Seven quantum particles joined as a network of 12 bonds: bounds from springs

Seven distinguishable particles of mass 1 move in the one-dimensional continuum at zero total momentum. They are bonded along 12, 14, 15, 16, 23, 24, 25, 26, 34, 35, 37, 57, and H = Σpᵢ²/2mᵢ + Σ_bonds v(r), with ħ = 1. Bound the ground-state energy E for v = ln r and v = r⁶.

Bounds are rounded outwards (lower ones down, upper ones up), and the constants in their formulas in the safe direction. Percentages come from the printed numbers.

If the kinetic energy is at least Σap², with each p conjugate to its bond, then E is at least the sum of the lowest levels e(a) of ap² + v. The naive split divides each particle's 1/2m equally among its bonds. Any springs kr²/2 on the bonds give a split that wastes nothing: if their ground state has ⟨r²⟩ = (1/2)D on a bond, then a = kD²/2 and p = Σₗ⟨rₗ·r⟩pₗ/⟨r²⟩ (optimized Hall–Post). In the tables D, a and e are rounded down in turn, and sums count each bond of a row. For k = 1 the normal modes' z = ω² solve z⁶ − 24z⁵ + 231z⁴ − 1134z³ + 2970z² − 3892z + 1967 = 0, and are 1.36, 2.37, 3.85, 4.38, 5.89, 6.15, so Σω = ΣD ≈ 11.67.
bonds | naive a | D | a
12 | 1/8 + 1/10 = 9/40 | 0.86349 | 0.37280
14 | 1/8 + 1/6 = 7/24 | 0.98196 | 0.48212
15 | 1/8 + 1/8 = 1/4 | 0.95222 | 0.45336
16 | 1/8 + 1/4 = 3/8 | 1.06311 | 0.56510
23 | 1/10 + 1/8 = 9/40 | 0.89772 | 0.40295
24 | 1/10 + 1/6 = 4/15 | 0.93132 | 0.43367
25 | 1/10 + 1/8 = 9/40 | 0.89385 | 0.39948
26 | 1/10 + 1/4 = 7/20 | 1.04498 | 0.54599
34 | 1/8 + 1/6 = 7/24 | 0.99141 | 0.49144
35 | 1/8 + 1/8 = 1/4 | 0.91026 | 0.41428
37 | 1/8 + 1/4 = 3/8 | 1.06869 | 0.57104
57 | 1/8 + 1/4 = 3/8 | 1.06809 | 0.57040

For v = ln r, scaling gives e(a) ≥ −0.529838 + (ln a)/2. The best springs obey k ∝ 1/D, solved by iteration (0.06 s) and rounded.
bond | naive e | e at k = 1 | tuned k | D | a | e
12 | −1.2757 | −1.0232 | 1 | 0.90234 | 0.40710 | −0.9792
14 | −1.1460 | −0.8947 | 0.86 | 1.04728 | 0.47162 | −0.9057
15 | −1.2230 | −0.9254 | 0.9 | 1.00311 | 0.45280 | −0.9260
16 | −1.0203 | −0.8153 | 0.75 | 1.19849 | 0.53864 | −0.8392
23 | −1.2757 | −0.9844 | 0.96 | 0.93609 | 0.42060 | −0.9629
24 | −1.1908 | −0.9476 | 0.92 | 0.97977 | 0.44157 | −0.9386
25 | −1.2757 | −0.9887 | 0.97 | 0.92721 | 0.41696 | −0.9673
26 | −1.0548 | −0.8325 | 0.77 | 1.16993 | 0.52696 | −0.8502
34 | −1.1460 | −0.8851 | 0.85 | 1.05913 | 0.47674 | −0.9003
35 | −1.2230 | −0.9705 | 0.94 | 0.96331 | 0.43614 | −0.9448
37 | −1.0203 | −0.8100 | 0.74 | 1.21608 | 0.54717 | −0.8314
57 | −1.0203 | −0.8106 | 0.74 | 1.21408 | 0.54537 | −0.8330
Summing over bonds gives E ≥ −13.8716 (naive), −10.8880 (k = 1) and −10.8786 (tuned k). Parabolas α + 4.93 kr²/2 that touch v lie above it, so envelope theory gives Σα + (1/2)Σω ≤ −14.6787 + 5.4046 × √4.93, and E ≤ −2.6785. A Gaussian with variances sD has ⟨H⟩ ≤ 1.3512/s + 6 ln s − 7.3560, so E ≤ −10.3005 at s = 0.225. Write it as exp(−ρ²/4s). Any function of this hyperradius ρ sees at most −0.90080∇² + 12 ln ρ − 17.051 in 6 dimensions, the operator that reproduces those terms, so E ≤ −10.4548.
Thus −10.8786 ≤ E ≤ −10.4548. Relative to ⟨T⟩ = 6, the three splits fall short by 57%, 7.2% and 7.1%, and the envelope misses by 130%. Tuning the springs closes 2% of the gap left at k = 1.

For v = r⁶, scaling gives e(a) ≥ 1.1448 a^(3/4). The best springs obey k ∝ D², solved by iteration (0.05 s) and rounded.
bond | naive e | e at k = 1 | tuned k | D | a | e
12 | 0.3739 | 0.54618 | 0.75 | 0.93936 | 0.33089 | 0.49945
14 | 0.4543 | 0.66236 | 0.92 | 1.03884 | 0.49642 | 0.67704
15 | 0.4047 | 0.63250 | 0.88 | 1.02150 | 0.45912 | 0.63851
16 | 0.5485 | 0.74614 | 1 | 1.08451 | 0.58808 | 0.76878
23 | 0.3739 | 0.57898 | 0.81 | 0.97641 | 0.38611 | 0.56074
24 | 0.4248 | 0.61178 | 0.85 | 1.00117 | 0.42599 | 0.60364
25 | 0.3739 | 0.57524 | 0.81 | 0.97595 | 0.38575 | 0.56034
26 | 0.5209 | 0.72714 | 0.98 | 1.07368 | 0.56486 | 0.74590
34 | 0.4543 | 0.67194 | 0.93 | 1.04684 | 0.50958 | 0.69046
35 | 0.4047 | 0.59115 | 0.81 | 0.97877 | 0.38798 | 0.56277
37 | 0.5485 | 0.75202 | 1 | 1.08719 | 0.59099 | 0.77163
57 | 0.5485 | 0.75138 | 1 | 1.08754 | 0.59137 | 0.77201
Summing over bonds gives E ≥ 5.4309 (naive), 7.84681 (k = 1) and 7.85127 (tuned k). Parabolas α + 1.33 kr²/2 that touch v lie below it, so envelope theory gives Σα + (1/2)Σω ≥ −2.1281 + 5.5347 × √1.33, and E ≥ 4.2548. A Gaussian with variances sD has ⟨H⟩ ≤ 1.3837/s + 195.75 s³, so E ≤ 8.3739 at s = 0.22. Functions of its hyperradius see at most −0.92247∇² + 0.40782 ρ⁶ in 6 dimensions, so E ≤ 8.1403.
Thus 7.85127 ≤ E ≤ 8.1403. Relative to the best upper bound, the three splits fall short by 33%, 3.6% and 3.6%, and the envelope misses by 48%. Tuning the springs closes 2% of the gap left at k = 1.